Bounds on the magnetization curve of the spin-1/2 Heisenberg antiferromagnet on a partly bond-decorated deltoidal trihexagonal lattice, J = (3/4, 1, 1)

Spins 1/2 sit on the infinite deltoidal trihexagonal lattice with an extra site on each bond of one kind. Its 2D cell has twelve sites (A, B1 to B3, C1, C2, D1 to D6), and B1(−1,1) is B1 shifted by (−1,1) cells. Each cell's 18 bonds form three symmetry classes:
class 1, J₁ = 3/4: A–B1, A–B1(−1,1), A–B2, A–B2(0,1), A–B3, A–B3(−1,0) (original bonds, making a connected net)
class 2, J₂ = 1: B1–D2, B1–D3, B2–D4, B2–D6, B3–D1, B3–D5 (making three-site paths)
class 3, J₃ = 1: C1–D1(0,−1), C1–D2, C1–D4, C2–D3, C2–D5, C2–D6(1,0) (making three-arm stars)
H = Σ J Sᵢ·Sⱼ − h Σ Sᶻᵢ counts each bond once, with ħ = 1. Bound the ground-state energy per site e at every h ≥ 0, and the field h* at which all spins become polarized.

Decimal bounds and ranges are rounded outwards (lower ends down, upper ends up). Gaps and the trial energy's size come from the rounded bounds.

Let c₁, c₂, c₃ be the mean of ⟨S·S⟩ over each class, and m that of ⟨Sᶻ⟩, which by site letter is m = (1/12)m(A) + (1/4)m(B) + (1/6)m(C) + (1/2)m(D). Then e = (3/8)c₁ + (1/2)c₂ + (1/2)c₃ − hm. A piece with total spin T has Tᶻ ≤ T, so any rising line under its levels, plotted against T, is an operator inequality in Tᶻ. Averaged over the piece's symmetry copies, it holds for these means in any state. S₁, S₂, … are a piece's spins as listed, and a sum of spins shares its letter with its quantum number.

The bond A–B1 has levels −3/4, 1/4 at T = 0, 1, so c₁ ≥ max[−3/4, m(A) + m(B) − 3/4].
The bond B1–D2 likewise gives c₂ ≥ max[−3/4, m(B) + m(D) − 3/4].
The bond C1–D1(0,−1) likewise gives c₃ ≥ max[−3/4, m(C) + m(D) − 3/4].
(a) On the four-arm star {B1, A, D2, D3, A(1,−1)}, K = S₂+S₃+S₄+S₅ and T = S₁+K give S₁·K = (1/2)T(T+1) − (1/2)K(K+1) − 3/8. Its lowest level for each T is −1, −3/2, 1 at T = 1/2, 3/2, 5/2, and Tᶻ averages to 2m(A) + m(B) + 2m(D). So
  2c₁ + 2c₂ ≥ max[−3/2, 5m(A) + (5/2)m(B) + 5m(D) − 21/4].
(b) On the three-arm star {C1, D2, D4, D1(0,−1)}, K = S₂+S₃+S₄ and T = S₁+K give S₁·K = (1/2)T(T+1) − (1/2)K(K+1) − 3/8. Its lowest level for each T is −3/4, −5/4, 3/4 at T = 0, 1, 2, and Tᶻ averages to m(C) + 3m(D). So
  3c₃ ≥ max[−5/4, 2m(C) + 6m(D) − 13/4].
(c) On the six-arm star {A, B1, B2, B3, B2(0,1), B3(−1,0), B1(−1,1)}, K = S₂+…+S₇ and T = S₁+K give S₁·K = (1/2)T(T+1) − (1/2)K(K+1) − 3/8. Its lowest level for each T is −1, −3/2, −2, 3/2 at T = 1/2, 3/2, 5/2, 7/2, and Tᶻ averages to m(A) + 6m(B). So
  6c₁ ≥ max[−2, (7/2)m(A) + 21m(B) − 43/4].
(d) On the two-arm star {B1, D2, D3}, K = S₂+S₃ and T = S₁+K give S₁·K = (1/2)T(T+1) − (1/2)K(K+1) − 3/8. Its lowest level for each T is −1, 1/2 at T = 1/2, 3/2, and Tᶻ averages to m(B) + 2m(D). So
  2c₂ ≥ max[−1, (3/2)m(B) + 3m(D) − 7/4].

Minimizing e under these, with c₁ ≤ 1/4, c₂ ≤ 1/4, c₃ ≤ 1/4, |m(A)| ≤ 1/2, |m(B)| ≤ 1/2, |m(C)| ≤ 1/2 and |m(D)| ≤ 1/2, gives a broken line:
h | optimal c₁, c₂, c₃ | optimal m(A), m(B), m(C), m(D) | e ≥
0 to 9/10 | −1/4, −1/2, −5/12 | 1/2, 0, 1/12, 1/4 | −53/96 − (13/72)h
9/10 to 9/4 | −1/3, −5/12, −5/12 | 4/9, −1/36, 1/72, 23/72 | −13/24 − (83/432)h
9/4 to 21/8 | −1/3, −1/4, −5/12 | 1/4, 1/6, 0, 1/3 | −11/24 − (11/48)h
21/8 to 11/4 | −1/3, 1/8, 1/12 | 0, 5/12, 3/8, 11/24 | −1/48 − (19/48)h
11/4 to 4 | −1/3, 3/16, 1/4 | 0, 5/12, 1/2, 1/2 | 3/32 − (7/16)h
above 4 | 1/4, 1/4, 1/4 | 1/2, 1/2, 1/2, 1/2 | 11/32 − (1/2)h
As e is concave in h, and its slope is at least −1/2, only the corners need proof, each by a positive combination of the inequalities. For example:
  h = 0: e = (3/8)(c₁ + c₂) + (1/2)c₃ + (1/8)c₂ ≥ −9/32 − 5/24 − 1/16 = −53/96
  h = 21/8: e = (7/32)(c₁ − m(A) − m(B)) + (1/4)(c₂ − m(B) − m(D)) + (5/16)(c₃ − m(C) − m(D)) + (1/16)(3c₃ − 2m(C) − 6m(D)) + (5/32)c₁ + (1/16)(4c₂ − 3m(B) − 6m(D)) ≥ −21/128 − 3/16 − 15/64 − 13/64 − 5/96 − 7/32 = −407/384
  h = 4: e = (1/6)(−m(C)) + (3/4)(−m(D)) + (11/40)(c₁ − m(A) − m(B)) + (1/2)(c₃ − m(C) − m(D)) + (1/120)(12c₁ − 7m(A) − 42m(B)) + (1/8)(4c₂ − 3m(B) − 6m(D)) ≥ −1/12 − 3/8 − 33/160 − 3/8 − 43/240 − 7/16 = −53/32

Trial states give upper bounds. In the cone state the spins have azimuth 0° at A, 180° at B1, 180° at B2, 180° at B3, 180° at C1, 180° at C2, 0° at D1, 0° at D2, 0° at D3, 0° at D4, 0° at D5, 0° at D6 in every cell, and one polar angle θ. So e ≤ −(11/32) sin²θ + (11/32) cos²θ − (1/2)h cos θ, which is least at cos θ = (4/11)h, up to 1.
State 1 has all spins up: c₁ = 1/4, c₂ = 1/4, c₃ = 1/4 and m = 1/2, so e ≤ 11/32 − (1/2)h.

The pieces are added one at a time below. Gaps are relative to 0.343, the size of the trial energy at h = 0. The last column is what the inequalities allow once e is at most the trial energy, before that is rounded.
h | e ≥ from bonds | with (a) | with (b) | with (c) | with (d) | e ≤ | gap | m over its saturated value
0 | −1.032 | −0.750 | −0.584 | −0.584 | −0.553 | −0.343 (cone) | 61% | ≤ 0.55
1 | −1.115 | −0.875 | −0.744 | −0.744 | −0.734 | −0.434 (cone) | 87% | ≤ 0.77
2 | −1.198 | −1.073 | −0.962 | −0.945 | −0.926 | −0.707 (cone) | 64% | 0.15 to 0.95
3 | −1.282 | −1.282 | −1.282 | −1.230 | −1.219 | −1.156 (state 1) | 18% | 0.51 to 1.00

Above h = 4 the lower bound equals the polarized state's energy, so h* ≤ 4. The cone is lower than that state up to h = 11/4. Small tilts εu, with u = 8, −4, −4, −4, −1, −1, 1, 1, 1, 1, 1, 1 on A, B1, B2, B3, C1, C2, D1, D2, D3, D4, D5, D6, do better. As Σ(uᵢ − uⱼ)² is 864, 150 and 24 by class, they change a cell's energy by ε²/2 times hΣSᵢuᵢ² − ΣJSᵢSⱼ(uᵢ − uⱼ)² = 60h − 411/2, which is negative for h < 137/40. So 3.425 ≤ h* ≤ 4.000.